Necessary and sufficient conditions for the finite-range well (1 − r)(1 + 4r) to bind

In the continuum in three dimensions, H = −∇² − g v(r) (ħ = 1, mass ½), with v(r) = (1 − r)(1 + 4r) for r < 1 and v = 0 beyond. For angular momenta ℓ = 0, 1, 2, 3, 4, 5 and 8, bound the coupling at which the first bound state appears.

Bounds and their coefficients are rounded outwards (lower bounds down, sufficient couplings up). The table of lower bounds and the errors come from the printed numbers.

With t = ln r and λ = ℓ + ½, a sector binds exactly when some w(t), which stands for √r times the radial function, has ∫(w′² + λ²w²) dt < g∫q w² dt, where q = r²v. Hölder's inequality and the sharp Sobolev inequality on the line then require g^p I(p) ≥ C(2λ)^(2p−1), with I(p) = ∫q^p dt and C = p^p Γ(p)²/((p − 1)^(p−1) Γ(2p)) (Glaser–Martin–Grosse–Thirring). p = 1 is Bargmann's condition.

I(1) = ∫₀¹ [r + 3r² − 4r³] dr = 1/2 + 1 − 1 = 1/2 = 0.5, so g ≥ 4λ
I(5/4) ≈ 0.378632, so g ≥ 5.6077λ^(6/5)
I(3/2) ≈ 0.294898, so g ≥ 5.7641λ^(4/3)
I(2) = ∫₀¹ [r³ + 6r⁴ + r⁵ − 24r⁶ + 16r⁷] dr = 1/4 + 6/5 + 1/6 − 24/7 + 2 = 79/420 ≈ 0.188095, so g ≥ 5.3248λ^(3/2)
I(3) = ∫₀¹ [r⁵ + 9r⁶ + 15r⁷ − 45r⁸ − 60r⁹ + 144r¹⁰ − 64r¹¹] dr = 1/6 + 9/7 + 15/8 − 5 − 6 + 144/11 − 16/3 = 157/1848 ≈ 0.0849567, so g ≥ 4.3924λ^(5/3)
I(4) = ∫₀¹ [r⁷ + 12r⁸ + 38r⁹ − 36r¹⁰ − 255r¹¹ + 144r¹² + 608r¹³ − 768r¹⁴ + 256r¹⁵] dr = 1/8 + 4/3 + 19/5 − 36/11 − 85/4 + 144/13 + 304/7 − 256/5 + 16 = 4937/120120 ≈ 0.04110057, so g ≥ 3.8109λ^(7/4)
I(6) = ∫₀¹ [r¹¹ + 18r¹² + 111r¹³ + 180r¹⁴ − 705r¹⁵ − 2142r¹⁶ + 2689r¹⁷ + 8568r¹⁸ − 11280r¹⁹ − 11520r²⁰ + 28416r²¹ − 18432r²² + 4096r²³] dr = 1/12 + 18/13 + 111/14 + 12 − 705/16 − 126 + 2689/18 + 8568/19 − 564 − 3840/7 + 14208/11 − 18432/23 + 512/3 = 666119/62990928 ≈ 0.0105748, so g ≥ 3.1845λ^(11/6)
p → ∞ is Hardy's bound. q peaks at r ≈ 0.733, where dq/dr = 2r + 9r² − 16r³ vanishes, and q ≤ 0.56407 gives g ≥ 1.7728λ².

The resulting lower bounds on g are:
ℓ | p = 1 | 5/4 | 3/2 | 2 | 3 | 4 | 6 | ∞
0 | 2.00 | 2.440 | 2.28 | 1.88 | 1.38 | 1.13 | 0.893 | 0.443
1 | 6.00 | 9.12 | 9.89 | 9.78 | 8.63 | 7.74 | 6.69 | 3.98
2 | 10.0 | 16.8 | 19.5 | 21.04 | 20.2 | 18.9 | 17.0 | 11.0
3 | 14.0 | 25.2 | 30.6 | 34.8 | 35.4 | 34.1 | 31.6 | 21.7
4 | 18.0 | 34.0 | 42.8 | 50.8 | 53.8 | 52.9 | 50.1 | 35.8
5 | 22.0 | 43.3 | 55.9 | 68.6 | 75.2 | 75.2 | 72.5 | 53.6
8 | 34.0 | 73.1 | 99.9 | 131 | 155.5 | 161.2 | 161.0 | 128

Martin's s-wave condition is g² ∫v dr ∫r²v dr ≥ 1. Here ∫v dr = 1 + 3/2 − 4/3 = 7/6 ≈ 1.16667 and ∫r²v dr = 1/3 + 3/4 − 4/5 = 17/60 ≈ 0.283333, so g ≥ 1.73.

Any trial w gives a sufficient coupling, the left side's integral over the right's. Calogero's has a kink at r = R, and the Sobolev optimizers are smooth.
ℓ = 0: √min(r/R, R/r) with R = 0.61 gives 1/0.36721, or 2.73. √sech(ln(r/0.55)) gives (3π/8)/0.457724, or 2.574.
ℓ = 1: min(r/R, R/r)^(3/2) with R = 0.64 gives 3/0.23807, or 12.7. √sech(3 ln(r/0.62)) gives (9π/8)/0.339081, or 10.43.
ℓ = 2: min(r/R, R/r)^(5/2) with R = 0.67 gives 5/0.17461, or 28.7. sech(5 ln(r/0.63)/2) gives (20/3)/0.305118, or 21.85.
ℓ = 3: min(r/R, R/r)^(7/2) with R = 0.68 gives 7/0.13695, or 51.2. sech²(7 ln(r/0.63)/4) gives (56/5)/0.301519, or 37.15.
ℓ = 4: min(r/R, R/r)^(9/2) with R = 0.69 gives 9/0.11217, or 80.3. sech²(9 ln(r/0.65)/4) gives (72/5)/0.259951, or 55.40.
ℓ = 5: min(r/R, R/r)^(11/2) with R = 0.7 gives 11/0.094722, or 116.2. sech²(11 ln(r/0.67)/4) gives (88/5)/0.227138, or 77.49.
ℓ = 8: min(r/R, R/r)^(17/2) with R = 0.72 gives 17/0.064036, or 266. sech³(17 ln(r/0.69)/6) gives (1088/35)/0.188669, or 164.77.

A validated node count gives the true thresholds, and relative errors are measured from the middle of its interval. The table has them for the better upper bound and for the best finite p above. Its last columns share out the latter's loss, unless that is negligible, between the two inequalities, in the true state (uncertified).
ℓ | between | upper bound's error | p | its error | Hölder's share | Sobolev's
0 | 2.4991 and 2.4992 | 3.0% | 5/4 | 2.4% | 89% | 11%
1 | 10.307 and 10.308 | 1.2% | 3/2 | 4.1% | 79% | 21%
2 | 21.699 and 21.700 | 0.69% | 2 | 3.0% | 82% | 18%
3 | 36.610 and 36.611 | 1.5% | 3 | 3.3% | 74% | 26%
4 | 55.028 and 55.029 | 0.68% | 3 | 2.2% | 78% | 22%
5 | 76.949 and 76.950 | 0.70% | 4 | 2.3% | 69% | 31%
8 | 163.779 and 163.780 | 0.60% | 4 | 1.6% | 72% | 28%